Checking a proposed bound for eleven Pauli strings on five qubits

Each site has a spin ½ with Pauli matrices X, Y, Z, and a string is a product of these. A bound on the lowest eigenvalue E₀ is claimed by adding the numbered lines. Is the proof sound, and is the claim true?
  (a) H = −Z₁ + 2Y₂ + Z₃ − 2X₁Y₂ + 2X₁Y₃ + X₁X₄ − 2Y₁Z₄ + X₂X₄ + 2Y₂Z₅ + 2X₁Z₂Z₄ + 2X₁X₄Y₅
    (1) −Z₁ − 2X₁Y₂ − 2Y₁Z₄ + 2X₁Z₂Z₄ ≥ −√13, as these anticommute
    (2) 2Y₂ + X₂X₄ ≥ −2, as when one string is ±1 the rest have mean 0
    (3) Z₃ + 2X₁Y₃ ≥ −2, as when one string is ±1 the rest have mean 0
    (4) X₁X₄ ≥ −1
    (5) 2Y₂Z₅ + 2X₁X₄Y₅ ≥ −2, as when one string is ±1 the rest have mean 0
    Claim: E₀ ≥ −7 − √13
  (b) H = −Z₁ − 2Y₂ − Z₃ − 2X₁Y₂ − 2X₁Y₃ + X₁X₄ − Y₁Z₄ − 2X₂X₄ + Y₂Z₅ − 2X₁Z₂Z₄ − X₁X₄Y₅
    (1) −Z₁ − 2X₁Y₂ − Y₁Z₄ − 2X₁Z₂Z₄ ≥ −√10, as these anticommute
    (2) −2Y₂ − 2X₂X₄ + Y₂Z₅ ≥ −3, as these anticommute
    (3) −Z₃ − 2X₁Y₃ ≥ −√5, as these anticommute
    (4) X₁X₄ ≥ −1
    (5) −X₁X₄Y₅ ≥ −1
    Claim: E₀ ≥ −5 − √5 − √10

Proved bounds are rounded outwards (lower ones down, upper ones up). Percentages come from the rounded numbers as printed.

(a) Line by line:
(1) (−Z₁ − 2X₁Y₂ − 2Y₁Z₄ + 2X₁Z₂Z₄)² = 13, so the minimum is −√13.
(2) (2Y₂ + X₂X₄)² = 5, so the minimum is −√5, not −2. It is reached where no one string is ±1.
(3) (Z₃ + 2X₁Y₃)² = 5, so the minimum is −√5, not −2. It is reached where no one string is ±1.
(4) (X₁X₄)² = 1, so the minimum is −1.
(5) (2Y₂Z₅ + 2X₁X₄Y₅)² = 8, so the minimum is −2√2, not −2. It is reached where no one string is ±1.
The left sides add up to H. With lines (2), (3) and (5) corrected, the argument proves only E₀ ≥ −√13 − √5 − √5 − 1 − 2√2 = −1 − 2√2 − 2√5 − √13 ≥ −11.9062, against the claimed −7 − √13 ≈ −10.6056.

For an upper bound, take these blocks side by side (unnormalized, with Z = 1 on ↑):
  5|↑↑↑⟩ + (3 − 2i)|↑↑↓⟩ − 4i|↑↓↑⟩ + (−3 − 4i)|↑↓↓⟩ + (−4 + 2i)|↓↑↑⟩ − 3|↓↑↓⟩ + (2 + 3i)|↓↓↑⟩ + (1 + 4i)|↓↓↓⟩ on sites 1, 2 and 4, with ⟨X₁⟩ = −20/23, ⟨Z₁⟩ = 10/69, ⟨Y₂⟩ = −22/23, ⟨X₁Y₂⟩ = 19/23, ⟨X₁X₄⟩ = −65/69, ⟨Y₁Z₄⟩ = 32/69, ⟨X₂X₄⟩ = −3/23, ⟨X₁Z₂Z₄⟩ = −6/23
  −i|↑⟩ + 2|↓⟩ on site 3, with ⟨Y₃⟩ = 4/5, ⟨Z₃⟩ = −3/5
  5|↑⟩ + 2i|↓⟩ on site 5, with ⟨Y₅⟩ = 20/29, ⟨Z₅⟩ = 21/29
A term's mean is the product of its parts' means in the blocks. This gives ⟨H⟩ = −10/69 + 2·(−22/23) − 3/5 − 2·(19/23) + 2·(−20/23)·(4/5) − 65/69 − 2·(32/69) − 3/23 + 2·(−22/23)·(21/29) + 2·(−6/23) + 2·(−65/69)·(20/29) ≤ −10.9078. That is below the claimed bound, so the claim is false.

Hence −11.9062 ≤ E₀ ≤ −10.9078, a gap of 9.2% of the trial energy's depth below the spectrum's mean (at 0). Numerically (uncertified) E₀ ≈ −11.0259, so the lower bound has 88% of the slack.

(b) Line by line:
(1) (−Z₁ − 2X₁Y₂ − Y₁Z₄ − 2X₁Z₂Z₄)² = 10, so the minimum is −√10.
(2) Y₂ and Y₂Z₅ commute, and leave the cross term 2(−2Y₂)(Y₂Z₅) = −4Z₅. The square is 9 − 4Z₅, so the minimum is −√13, not −3.
(3) (−Z₃ − 2X₁Y₃)² = 5, so the minimum is −√5.
(4) (X₁X₄)² = 1, so the minimum is −1.
(5) (−X₁X₄Y₅)² = 1, so the minimum is −1.
The left sides add up to H. With line (2) corrected, the argument proves only E₀ ≥ −√10 − √13 − √5 − 1 − 1 = −2 − √5 − √10 − √13 ≥ −11.0039, against the claimed −5 − √5 − √10 ≈ −10.3983.

For an upper bound, take these blocks side by side:
  5|↑↑↑⟩ + (−3 − 2i)|↑↑↓⟩ + (−1 + 3i)|↑↓↑⟩ + (4 − 3i)|↑↓↓⟩ + (4 + i)|↓↑↑⟩ + (−3 − i)|↓↑↓⟩ + (−2 + 2i)|↓↓↑⟩ + (3 − 3i)|↓↓↓⟩ on sites 1, 2 and 4, with ⟨X₁⟩ = 20/21, ⟨Z₁⟩ = 10/63, ⟨Y₂⟩ = 6/7, ⟨X₁Y₂⟩ = 17/21, ⟨X₁X₄⟩ = −55/63, ⟨Y₁Z₄⟩ = 5/21, ⟨X₂X₄⟩ = 10/21, ⟨X₁Z₂Z₄⟩ = 22/63
  3|↑⟩ + 2i|↓⟩ on site 3, with ⟨Y₃⟩ = 12/13, ⟨Z₃⟩ = 5/13
  i|↑⟩ + 2|↓⟩ on site 5, with ⟨Y₅⟩ = −4/5, ⟨Z₅⟩ = −3/5
This gives ⟨H⟩ = −10/63 − 2·(6/7) − 5/13 − 2·(17/21) − 2·(20/21)·(12/13) − 55/63 − 5/21 − 2·(10/21) + (6/7)·(−3/5) − 2·(22/63) − (−55/63)·(−4/5) = −1009/105 ≤ −9.6095. That does not contradict the claim.

On any set of mutually anticommuting strings P, Σ⟨P⟩² ≤ 1, because the operator Σ⟨P⟩P has the mean Σ⟨P⟩² and squares to that same number. These inequalities can be added with weights. The weighted sets
  4 × {Z₃, X₁Y₃}
  4 × {Y₂, X₂X₄}
  2 × {X₁Y₂, Y₁Z₄, X₂X₄}
  3 × {Z₁, X₁Y₂, Y₁Z₄, X₁Z₂Z₄}
  2 × {Z₁, X₁X₄, X₁Z₂Z₄}
  3 × {Y₂Z₅, X₁Z₂Z₄, X₁X₄Y₅}
add up to 5⟨Z₁⟩² + 4⟨Y₂⟩² + 4⟨Z₃⟩² + 5⟨X₁Y₂⟩² + 4⟨X₁Y₃⟩² + 2⟨X₁X₄⟩² + 5⟨Y₁Z₄⟩² + 6⟨X₂X₄⟩² + 3⟨Y₂Z₅⟩² + 8⟨X₁Z₂Z₄⟩² + 3⟨X₁X₄Y₅⟩² ≤ 18. By Cauchy–Schwarz, with each squared coupling divided by its coefficient in that sum,
  ⟨H⟩² ≤ 18·(1/5 + 4/4 + 1/4 + 4/5 + 4/4 + 1/2 + 1/5 + 4/6 + 1/3 + 4/8 + 1/3) = 1041/10,
so E₀ ≥ −10.2030. The claim is true, though its proof was not sound.

Hence −10.2030 ≤ E₀ ≤ −9.6095, a gap of 6.2% of the trial energy's depth below the spectrum's mean (at 0). Numerically E₀ ≈ −9.7036, so the lower bound has 84% of the slack.